A quantum dot of 24 unit cubes in two layers

Layer 1:
· A B C ·
D E F G H
I J K L M

Layer 2:
N O P Q ·
R S T U ·
· V W X ·

Layers are stacked along z, with x to the right and y up the page. Bound the lowest eigenvalue λ of the continuum −∇² in the union of A to X, with ψ = 0 on its surface. Where is the coarse lower bound's slack?

Bounds are rounded outwards (lower ones down, upper ones up). Gaps come from the printed bounds.

Enlarging the dot lowers λ, so the enclosing 5×3×2 box gives λ ≥ π²(1/25 + 1/9 + 1/4) ≥ 3.958. The ball of the same volume 24, with a radius just under 1.7895, lies lower too (Faber–Krahn), so λ ≥ π²/1.7895² ≥ 3.082. Along a wall-to-wall chord of length ℓ, the kinetic energy is at least π²/ℓ² per unit probability. Summed over the axis-parallel chords through a point, 1/ℓ² is 1/25 + 1/9 + 1/4 = 361/900 in E, F, G, J, K and L; 1/16 + 1/9 + 1/4 = 61/144 in O, P, Q, S, T and U; 1/9 + 1/9 + 1/4 = 17/36 in A, B, C, V, W and X; 1/25 + 1/4 + 1/4 = 27/50 in D; 1/16 + 1/4 + 1/4 = 9/16 in R; 1/25 + 1/4 + 1 = 129/100 in H, I and M; and no less in N. So λ ≥ 361π²/900 ≥ 3.958.

A plane section, which costs at least its own lowest level (certified separately), can replace two of the chords. Each cube then pays for its section and for the chord normal to it.

normal | sections and their lower bounds | a cheapest cube | λ ≥
x | AEJOSV, BFKPTW, CGLQUX 3.56; DINR 8.58; HM 12.33 | E: 3.56 + π²/25 | 3.95
y | DEFGHRSTU 3.05; IJKLMVWX 3.43; ABCNOPQ 3.49 | E: 3.05 + π²/9 | 4.14
z | ABCDEFGHIJKLM 1.77; NOPQRSTUVWX 1.94 | A: 1.77 + π²/4 | 4.23

The inscribed 3×3×2 box ABCEFGJKLOPQSTUVWX gives λ ≤ 17π²/36 ≤ 4.661. A better trial state mixes the normalized ground states of four boxes, each extended by zero: u₁ on ABCEFGJKLOPQSTUVWX (3×3×2, level 4.661), u₂ on DEFGHIJKLM (5×2×1, level 12.74), u₃ on DEFGRSTU (4×1×2, level 12.96) and u₄ on NOPQRSTU (4×2×1, level 12.96). Where they overlap, (∫uᵢuⱼ, ∫∇uᵢ·∇uⱼ) is (0.440, 1.75) for u₁u₂; (0.638, 2.67) for u₁u₃; (0.433, 1.82) for u₁u₄; (0.334, 1.79) for u₂u₃; (0.360, 2.00) for u₃u₄. These are rounded to the safe side, and ψ = 50u₁ + 2u₂ + 2u₃ + u₄ has ∫ψ² ≥ 2772.012 and ∫|∇ψ|² ≤ 12856.58, so λ ≤ 4.638.

Hersch's method gives each shared face its own number p, and adds p∫ψ² over that face to the energy on one side and −p∫ψ² on the other, which changes nothing in total. Each cube then separates into intervals with these Robin coefficients at their ends (∞ at walls), and λ is at least the lowest cube's level. The table gives each interval's two coefficients and its ground state, with rounded constants and coordinates measured within the cube, and adds up the exact levels, each rounded down.

cube | x ends: ground state | y | z | level ≥
A | (∞, −0.26): sin(1.39x) | (−0.84, ∞): sin(0.682(1−y)) | (∞, −0.22): sin(1.42z) | 1.918 + 0.464 + 2.007 = 4.389
B | (0.26, 0.56): cos(0.866x − 0.29) | (−0.6, ∞): sin(1.05(1−y)) | (∞, 0.03): sin(1.59z) | 0.749 + 1.108 + 2.527 = 4.384
C | (−0.56, ∞): sin(1.10(1−x)) | (−0.78, ∞): sin(0.795(1−y)) | (∞, 0.04): sin(1.60z) | 1.209 + 0.631 + 2.546 = 4.386
D | (∞, −1.82): sinh(1.70x) | (1.6, ∞): sin(2.20(1−y)) | (∞, 0): sin(πz/2) | −2.901 + 4.838 + 2.467 = 4.404
E | (1.82, −0.34): sin(0.754x + 0.39) | (0.69, 0.84): cos(1.16y − 0.54) | (∞, 0): sin(πz/2) | 0.569 + 1.349 + 2.467 = 4.385
F | (0.34, 0.6): cos(0.926x − 0.35) | (0.59, 0.6): cos(1.04y − 0.52) | (∞, −0.01): sin(1.56z) | 0.858 + 1.080 + 2.447 = 4.385
G | (−0.6, 3.06): sin(0.582(1−x) + 0.19) | (0.58, 0.78): cos(1.10y − 0.48) | (∞, 0.19): sin(1.68z) | 0.339 + 1.212 + 2.833 = 4.384
H | (−3.06, ∞): sinh(3.05(1−x)) | (0.8, ∞): sin(1.96(1−y)) | (∞, ∞): sin(πz) | −9.280 + 3.836 + 9.869 = 4.425
I | (∞, −1.95): sinh(1.86x) | (∞, −1.6): sinh(1.43y) | (∞, ∞): sin(πz) | −3.450 − 2.031 + 9.869 = 4.388
J | (1.95, −0.34): sin(0.779x + 0.38) | (∞, −0.69): sin(0.935y) | (∞, 0.23): sin(1.70z) | 0.607 + 0.874 + 2.906 = 4.387
K | (0.34, 0.56): cos(0.910x − 0.36) | (∞, −0.59): sin(1.06y) | (∞, −0.02): sin(1.56z) | 0.827 + 1.133 + 2.427 = 4.387
L | (−0.56, 2.49): sin(0.568(1−x) + 0.22) | (∞, −0.58): sin(1.08y) | (∞, 0.23): sin(1.70z) | 0.323 + 1.159 + 2.906 = 4.388
M | (−2.49, ∞): sinh(2.45(1−x)) | (∞, −0.8): sin(0.759y) | (∞, ∞): sin(πz) | −6.020 + 0.576 + 9.869 = 4.425
N | (∞, −1.94): sinh(1.85x) | (−1.61, ∞): sinh(1.44(1−y)) | (∞, ∞): sin(πz) | −3.407 − 2.069 + 9.869 = 4.393
O | (1.94, −0.34): sin(0.777x + 0.38) | (−0.68, ∞): sin(0.949(1−y)) | (0.22, ∞): sin(1.70(1−z)) | 0.604 + 0.900 + 2.888 = 4.392
P | (0.34, 0.62): cos(0.935x − 0.35) | (−0.6, ∞): sin(1.05(1−y)) | (−0.03, ∞): sin(1.55(1−z)) | 0.873 + 1.108 + 2.407 = 4.388
Q | (−0.62, ∞): sin(1.03(1−x)) | (−0.66, ∞): sin(0.976(1−y)) | (−0.04, ∞): sin(1.54(1−z)) | 1.057 + 0.953 + 2.386 = 4.396
R | (∞, −1.82): sinh(1.70x) | (∞, 1.61): sin(2.20y) | (0, ∞): cos(πz/2) | −2.901 + 4.849 + 2.467 = 4.415
S | (1.82, −0.33): sin(0.766x + 0.40) | (0.83, 0.68): cos(1.16y − 0.62) | (0, ∞): cos(πz/2) | 0.586 + 1.334 + 2.467 = 4.387
T | (0.33, 0.57): cos(0.909x − 0.35) | (0.58, 0.6): cos(1.04y − 0.51) | (0.01, ∞): sin(1.58(1−z)) | 0.825 + 1.072 + 2.487 = 4.384
U | (−0.57, ∞): sin(1.09(1−x)) | (0.59, 0.66): cos(1.06y − 0.51) | (−0.19, ∞): sin(1.44(1−z)) | 1.184 + 1.129 + 2.072 = 4.385
V | (∞, −0.26): sin(1.39x) | (∞, −0.83): sin(0.702y) | (−0.23, ∞): sin(1.41(1−z)) | 1.918 + 0.492 + 1.985 = 4.395
W | (0.26, 0.53): cos(0.852x − 0.30) | (∞, −0.58): sin(1.08y) | (0.02, ∞): sin(1.58(1−z)) | 0.726 + 1.159 + 2.507 = 4.392
X | (−0.53, ∞): sin(1.13(1−x)) | (∞, −0.59): sin(1.06y) | (−0.23, ∞): sin(1.41(1−z)) | 1.284 + 1.133 + 1.985 = 4.402

Hence λ ≥ 4.384, set by B, G and T, which beats the planes' 4.23. Subdividing tightens this. Each row below uses the optimal p on its grid for the lower bound, and Rayleigh–Ritz with piecewise triquadratic functions for the upper one. Graded parts grow as 1:3:5 from both ends.

parts per side | numbers p | functions | lower | upper | gap/upper | time
1 | 43 | 95 | 4.388 | 4.524 | 3.0% | 10 ms
2 equal | 460 | 1111 | 4.421 | 4.488 | 1.5% | 70 ms
4 equal | 4144 | 10511 | 4.447 | 4.480 | 0.74% | 1.2 s
4 graded | 4144 | 10511 | 4.456 | 4.478 | 0.49% | 1.5 s
6 graded | 14508 | 37415 | 4.465 | 4.476 | 0.25% | 20 s

With undivided cubes, the best p makes all 24 levels equal, and their Lagrange multipliers act as probabilities. On the best trial state the 24 inequalities have a total slack of 4.476 − 4.388 ≈ 0.088. The shares, uncertified, are:

cube | multiplier | trial probability | slack
F | 15.9% | 17.0% | 0.3%
T | 16.0% | 16.9% | 0.2%
E, S (each) | 8.9% | 8.1% | 16.1%
G | 5.8% | 5.8% | 15.6%
K | 5.2% | 5.5% | 0.1%
W, B (each) | 5.2% | 5.4% | 0.5%
P | 5.1% | 5.4% | 0.1%
U | 4.9% | 5.2% | 1.3%
J | 2.8% | 2.5% | 8.4%
O | 2.8% | 2.5% | 8.3%
V, A (each) | 2.3% | 2.2% | 3.1%
L | 2.0% | 1.9% | 5.0%
X | 1.6% | 1.7% | 0.6%
C | 1.6% | 1.7% | 0.5%
Q | 1.5% | 1.6% | <0.1%
D, R (each) | 0.7% | 0.3% | 6.8%
H | 0.1% | 0.1% | 2.1%
I | 0.2% | 0.1% | 2.0%
N | 0.2% | 0.1% | 1.9%
M | 0.1% | <0.1% | 0.6%